Where Temple's bound loses for ¹Σ⁺, ³Σ⁺ and ³Π in Be₂H⁷⁺ (line with spacings R and 2R, R = 0.8 bohr)

Two electrons move in the continuum around fixed nuclei: Be(1), Be(2) and H lie on a line in that order, with spacings R and 2R, where R = 0.8. In atomic units Ĥ = h₁ + h₂ + 1/r₁₂, with h = −∇²/2 − 4/r_Be(1) − 4/r_Be(2) − 1/r_H. Energies omit the nuclear repulsion, 16/0.8 + 4/1.6 + 4/2.4 ≈ 24.167. The point group is C∞v, of whose rotations about the z axis only multiples of 45° are used to sort the states. In each of the sectors ¹Σ⁺ (totally symmetric), ³Σ⁺ and ³Π (transforming like x), the levels are E₀ ≤ E₁ ≤ …, with each multiplet counted once. How is a trial function's residual spread over kinetic energy, and what does weighting it gain?

Bounds are rounded outwards (lower ones and ρ down, upper ones up), and gaps and percentages come from the printed numbers. Gaps, w and w·m are rounded up, and shares of ‖r‖² down.

Certified lower bounds on the levels of h include −14.654 (1σ), −11.770 (2σ), −6.551 (1π), −5.600 (3σ), −4.900 (4σ) and −4.211 (2π). Their sums bound the levels of Ĥ, as the repulsion is positive. Bazley's projection, 1/r₁₂ ≥ (Q r₁₂ Q)⁻¹ with Q spanned by the pairs of 37 orbitals, restores part of it:

sector | some low configurations without repulsion | Bazley's E₀ ≥ | Bazley's E₁ ≥
¹Σ⁺ | (1σ)² −29.308, 1σ 2σ −26.424, (2σ)² −23.540 | −27.486 | −24.155
³Σ⁺ | 1σ 2σ −26.424, 1σ 3σ −20.254, 1σ 4σ −19.554 | −25.221 | −19.422
³Π | 1σ 1π −21.205, 1σ 2π −18.865, 2σ 1π −18.321 | −20.115 | −18.066

For a normalized ψ of K symmetrized correlated Gaussians, λ = ⟨Ĥ⟩ is an upper bound and r = (Ĥ − λ)ψ is the residual. If λ < ρ ≤ E₁, then (Ĥ − E₀)(Ĥ − ρ) ≥ 0, which gives Temple's E₀ ≥ λ − ‖r‖²/(ρ − λ). Even with half its kinetic energy, h is certified to stay above −24. So with T the electrons' kinetic energy and any s > 0, Ĥ + c ≥ (T + s)/2 for c = 48 + s/2. Dividing the product by Ĥ + c discounts the residual's short wavelengths, and gives the weighted bound E₀ ≥ λ − μ(ρ + c)/(ρ − λ) for a certified μ ≥ 2⟨r|(T + s)⁻¹|r⟩. Both norms are rounded up far enough to cover the rounding of λ.

Both norms come from m(t) = ⟨r|exp(−tT)|r⟩, in which kinetic energies above about 1/t are damped: ‖r‖² = m(0), and μ must be at least 2∫exp(−st)m(t)dt over t > 0. That integrand is convex, so trapezoids overestimate it, and any μ ≥ Σ w·m will do. The weight w is exp(−st) times the lengths of the intervals beside t, with 2/s for the unbounded one. Each sector's first table has m for several bases, and that sum for the largest, all rounded up. Its second compares some smaller bases' gaps with their error, estimated by the height δ of their λ above the best one.

¹Σ⁺ has ρ = −24.155, s = 10 and c = 53:

t | m, K = 16 | m, K = 64 | m, K = 256 | w | w·m
0 | 54.0 | 9.86 | 1.39 | 2.00×10⁻⁷ | 2.78×10⁻⁷
2×10⁻⁷ | not computed | not computed | 0.167 | 1.00×10⁻⁶ | 1.67×10⁻⁷
1×10⁻⁶ | not computed | not computed | 0.0485 | 4.80×10⁻⁶ | 2.33×10⁻⁷
5×10⁻⁶ | not computed | 2.42 | 0.0149 | 1.90×10⁻⁵ | 2.84×10⁻⁷
2×10⁻⁵ | not computed | 0.915 | 0.00457 | 9.50×10⁻⁵ | 4.35×10⁻⁷
0.0001 | 18.9 | 0.262 | 0.00144 | 0.000480 | 6.92×10⁻⁷
0.0005 | 6.14 | 0.0714 | 0.000471 | 0.00190 | 8.95×10⁻⁷
0.002 | 1.99 | 0.0223 | 0.000175 | 0.00932 | 1.64×10⁻⁶
0.01 | 0.432 | 0.00473 | 3.80×10⁻⁵ | 0.0435 | 1.66×10⁻⁶
0.05 | 0.0545 | 0.000554 | 3.69×10⁻⁶ | 0.116 | 4.29×10⁻⁷
0.2 | 0.00563 | 7.51×10⁻⁵ | 3.53×10⁻⁷ | 0.0474 | 1.68×10⁻⁸

The sum is at most 6.73×10⁻⁶. With μ = 6.73×10⁻⁶ and λ = −27.3735418 the gap is 6.73×10⁻⁶·28.845/3.2185418 ≤ 0.0000604, against Temple's 1.39/3.2185418 ≤ 0.432. So E₀ ∈ [−27.3736022, −27.3735418].

K | λ | δ | ‖r‖² | μ | Temple gap/δ | weighted gap/δ
4 | −26.838 | 0.536 | 120 | 0.877 | 83 | 18
8 | −27.231 | 0.143 | 87.2 | 0.309 | 198 | 20
16 | −27.344 | 0.0295 | 54.0 | 0.0702 | 574 | 22
32 | −27.3697 | 0.00384 | 23.8 | 0.00975 | 1928 | 23
64 | −27.37319 | 0.000352 | 9.86 | 0.000925 | 8704 | 24

³Σ⁺ has ρ = −19.422, s = 10 and c = 53:

t | m, K = 16 | m, K = 64 | m, K = 256 | w | w·m
0 | 48.0 | 7.89 | 1.38 | 2.00×10⁻⁷ | 2.76×10⁻⁷
2×10⁻⁷ | not computed | not computed | 0.104 | 1.00×10⁻⁶ | 1.04×10⁻⁷
1×10⁻⁶ | not computed | not computed | 0.0267 | 4.80×10⁻⁶ | 1.29×10⁻⁷
5×10⁻⁶ | not computed | 1.04 | 0.00791 | 1.90×10⁻⁵ | 1.51×10⁻⁷
2×10⁻⁵ | not computed | 0.406 | 0.00284 | 9.50×10⁻⁵ | 2.70×10⁻⁷
0.0001 | 10.8 | 0.118 | 0.00114 | 0.000480 | 5.48×10⁻⁷
0.0005 | 3.28 | 0.0324 | 0.000474 | 0.00190 | 9.01×10⁻⁷
0.002 | 1.17 | 0.0112 | 0.000186 | 0.00932 | 1.74×10⁻⁶
0.01 | 0.205 | 0.00255 | 3.68×10⁻⁵ | 0.0435 | 1.61×10⁻⁶
0.05 | 0.0316 | 0.000302 | 3.20×10⁻⁶ | 0.116 | 3.72×10⁻⁷
0.2 | 0.00382 | 3.74×10⁻⁵ | 2.04×10⁻⁷ | 0.0474 | 9.67×10⁻⁹

The sum is at most 6.12×10⁻⁶. With μ = 6.12×10⁻⁶ and λ = −25.1885744 the gap is 6.12×10⁻⁶·33.578/5.7665744 ≤ 0.0000357, against Temple's 1.38/5.7665744 ≤ 0.240. So E₀ ∈ [−25.1886101, −25.1885744].

K | λ | δ | ‖r‖² | μ | Temple gap/δ | weighted gap/δ
4 | −24.841 | 0.348 | 133 | 0.660 | 71 | 12
8 | −25.087 | 0.102 | 70.8 | 0.154 | 123 | 8.9
16 | −25.171 | 0.0176 | 48.0 | 0.0399 | 474 | 13
32 | −25.1862 | 0.00237 | 21.4 | 0.00547 | 1566 | 13
64 | −25.18839 | 0.000184 | 7.89 | 0.000469 | 7436 | 15

³Π has ρ = −18.066, s = 10 and c = 53 (its Gaussians also reach ³Φ, which Bazley's bound puts above −16.554):

t | m, K = 16 | m, K = 64 | m, K = 256 | w | w·m
0 | 29.0 | 6.11 | 1.82 | 5.00×10⁻⁶ | 9.10×10⁻⁶
5×10⁻⁶ | not computed | not computed | 0.0732 | 2.00×10⁻⁵ | 1.47×10⁻⁶
2×10⁻⁵ | not computed | 0.666 | 0.0294 | 9.50×10⁻⁵ | 2.80×10⁻⁶
0.0001 | 10.6 | 0.211 | 0.00923 | 0.000480 | 4.44×10⁻⁶
0.0005 | 3.11 | 0.0673 | 0.00334 | 0.00190 | 6.35×10⁻⁶
0.002 | 1.09 | 0.0258 | 0.00141 | 0.00932 | 1.32×10⁻⁵
0.01 | 0.287 | 0.00681 | 0.000397 | 0.0435 | 1.73×10⁻⁵
0.05 | 0.0408 | 0.00102 | 6.69×10⁻⁵ | 0.116 | 7.77×10⁻⁶
0.2 | 0.00624 | 0.000101 | 7.64×10⁻⁶ | 0.0474 | 3.63×10⁻⁷

The sum is at most 6.28×10⁻⁵. With μ = 6.28×10⁻⁵ and λ = −20.08404 the gap is 6.28×10⁻⁵·34.934/2.01804 ≤ 0.00109, against Temple's 1.82/2.01804 ≤ 0.902. So E₀ ∈ [−20.08513, −20.08404].

K | λ | δ | ‖r‖² | μ | Temple gap/δ | weighted gap/δ
1 | −18.098 | 1.99 | 57.5 | 1.94 | 903 | 1064
2 | −19.086 | 0.998 | 71.5 | 1.60 | 70 | 55
4 | −19.794 | 0.290 | 65.3 | 0.467 | 130 | 33
8 | −19.983 | 0.101 | 39.5 | 0.141 | 204 | 25
16 | −20.063 | 0.0210 | 29.0 | 0.0416 | 692 | 35

At most 2.72 m(t) of ‖r‖² can lie at kinetic energies T < 1/t, so the rest lies higher. That share is shown for the largest basis, using a lower bound on its ‖r‖². The table also gives the factors by which the error and the two norms fall as K grows, and the enclosure's width relative to the ionization energy (the ion's ground energy, from a separate trial function, less this level's upper bound: −14.647 + 27.373 = 12.726 for ¹Σ⁺, −14.647 + 25.188 = 10.541 for ³Σ⁺, −14.647 + 20.084 = 5.437 for ³Π).

sector | share of ‖r‖² | K | δ falls by | μ by | ‖r‖² by | width | seconds for the largest basis
¹Σ⁺ | 1 − 2.72·0.0485/1.37 ≥ 90% at T > 1000000 | 16 → 64 | 84 | 76 | 5.5 | 0.00047% | 44
³Σ⁺ | 1 − 2.72·0.104/1.37 ≥ 79% at T > 5000000 | 16 → 64 | 96 | 85 | 6.1 | 0.00034% | 41
³Π | 1 − 2.72·0.0732/1.81 ≥ 88% at T > 200000 | 4 → 16 | 14 | 11 | 2.3 | 0.020% | 74